Periodic minorants for the fluxonium potential φ² + 10 cos φ + cos 2φ

A Josephson junction shunted by an inductor, at half a flux quantum, has H = 4n² + V in units of its charging energy, with V = φ² + 10 cos φ + cos 2φ. Here n = −i d/dφ, and φ runs over the whole line. Bound the two lowest levels, E₀ and E₁.

Bounds, including those on π² and E₁ − E₀, are rounded outwards (lower ones down, upper ones up). Gaps come from the printed numbers.

Replacing the cosines by −11 leaves an oscillator of frequency 4, so E₀ ≥ −9.00 and E₁ ≥ −5.00. To do better, take a whole number M, put z = cos(φ/M), and keep the first J of the positive terms in φ² = M²[2(1 − z) + (1/3)(1 − z)² + (4/45)(1 − z)³ + …], for |φ| ≤ πM. Neumann cuts at ±πM only lower the levels, so in each parity the lesser of the inner level and the least V outside is a lower bound. With M = 2, V > 28.2 outside, as π² > 9.8, and J = 1 gives V ≥ 8z⁴ + 12z² − 8z − 1 inside. The inner problem's lowest even and odd states ψ have the sign of a factor G, so μₜ = ∫zᵗGψ dφ are moments of a positive measure (Handy and Bessis). Write (H − E)Gh(z) = GR, with primes for d/dz. Then ∫GRψ dφ = 0 is their recursion.
For E₀, with G = 1 and μ₀ = 1:
  R = (z² − 1)h″ + zh′ + (8z⁴ + 12z² − 8z − 1 − E)h
  8μₜ₊₄ + 12μₜ₊₂ − 8μₜ₊₁ + [(t + 1)(t − 1) − E]μₜ − t(t − 1)μₜ₋₂ = 0
  μ₄ = 0.125 + 0.125E + μ₁ − 1.5μ₂
  μ₅ = 0.125Eμ₁ + μ₂ − 1.5μ₃
  μ₆ = (1 − 3E − 24μ₁ + 30μ₂ + 2Eμ₂ + 16μ₃)/16
At E = 1.32,
  h = z⁶ + 10z⁵ + 4z⁴ − 25.6z³ − 19.5z² + 17.09z + 16.29
  h′ = 6z⁵ + 50z⁴ + 16z³ − 76.8z² − 39z + 17.09
  h″ = 30z⁴ + 200z³ + 48z² − 153.6z − 39
  R = 8z¹⁰ + 80z⁹ + 44z⁸ − 92.8z⁷ − 154.32z⁶ + 24.32z⁵ + 125.84z⁴ − 9.928z³ − 22z² + 0.7212z + 1.2072
R is positive for −1 < z < 1, with minimum 0.025 at z ≈ 0.360. As h > 0 too, the local energy E + R/h exceeds E, and E₀ > 1.32 (Barta).
For E₁, with G = sin(φ/4) and μ₀ = 1:
  R = (z² − 1)h″ + (2z + 1)h′ + (8z⁴ + 12z² − 8z − 0.75 − E)h
  8μₜ₊₄ + 12μₜ₊₂ − 8μₜ₊₁ + [0.25(2t + 3)(2t − 1) − E]μₜ + tμₜ₋₁ − t(t − 1)μₜ₋₂ = 0
  μ₄ = (3 + 4E + 32μ₁ − 48μ₂)/32
  μ₅ = (−4 − 5μ₁ + 4Eμ₁ + 32μ₂ − 48μ₃)/32
  μ₆ = (7 − 12E − 112μ₁ + 102μ₂ + 8Eμ₂ + 64μ₃)/64
At E = 1.45,
  h = z⁶ + 1.3z⁵ − 1.9z⁴ − 5.7z³ − 1.3z² + 5.71z + 3.71
  h′ = 6z⁵ + 6.5z⁴ − 7.6z³ − 17.1z² − 2.6z + 5.71
  h″ = 30z⁴ + 26z³ − 22.8z² − 34.2z − 2.6
  R = 8z¹⁰ + 10.4z⁹ − 3.2z⁸ − 38z⁷ − 3.8z⁶ + 34.62z⁵ + 2.36z⁴ − 10.54z³ − 0.4z² + 0.778z + 0.148
R is positive for −1 < z < 1, with minimum 0.0080 at z ≈ 0.507. Also h > 0, so E₁ > 1.45.

The table has the best bounds found for other M and J too, each with an exactly checked h. Diagonalization guides the choice of M, E and the highest moment, and the times leave out the lower orders run first. The gap is from E₀'s lower bound to its best upper bound, which is given below, relative to E₁ − E₀ ≈ 0.136.

M | J | highest moment in either parity | E₀ ≥ | E₁ ≥ | gap | seconds
2 | 1 | 12 | 1.4 | 1.48 | 7.8 | 0.2
2 | 2 | 16 | 2.19 | 2.30 | 2.0 | 0.3
3 | 1 | 20 | 2.00 | 2.11 | 3.4 | 0.4
3 | 3 | 24 | 2.448 | 2.583 | 0.079 | 0.6
4 | 4 | 40 | 2.45853 | 2.59461 | 0.0019 | 2
5 | 8 | 40 | 2.45879281 | 2.59489825 | 7.4×10⁻⁶ | 3

For M = 3 and J = 3 the potential is 32z⁶ − 48z⁴ + 39.2z³ + 23.4z² − 56.4z + 20.8. Moments up to z⁸, z¹², z¹⁶, z²⁰ and z²⁴ give E₀ ≥ −1.4, 2.12, 2.417, 2.447 and 2.448.

From above, a Gaussian of variance v, and φ times it, have the energies
  1/v + v + 10 exp(−0.5v) + exp(−2v)
  3/v + 3v + 10(1 − v) exp(−0.5v) + (1 − 4v) exp(−2v)

oscillator states of each parity | v | E₀ ≤ | E₁ ≤
1 | 2 | 6.20 | 3.70
4 | 0.7 | 2.45941 | 2.59554
12 | 0.7 | 2.45879381 | 2.59489875
45 | 0.4 | 2.45879381 | 2.59489874

So the best bounds put the transition energy E₁ − E₀ in [0.13610444, 0.13610593].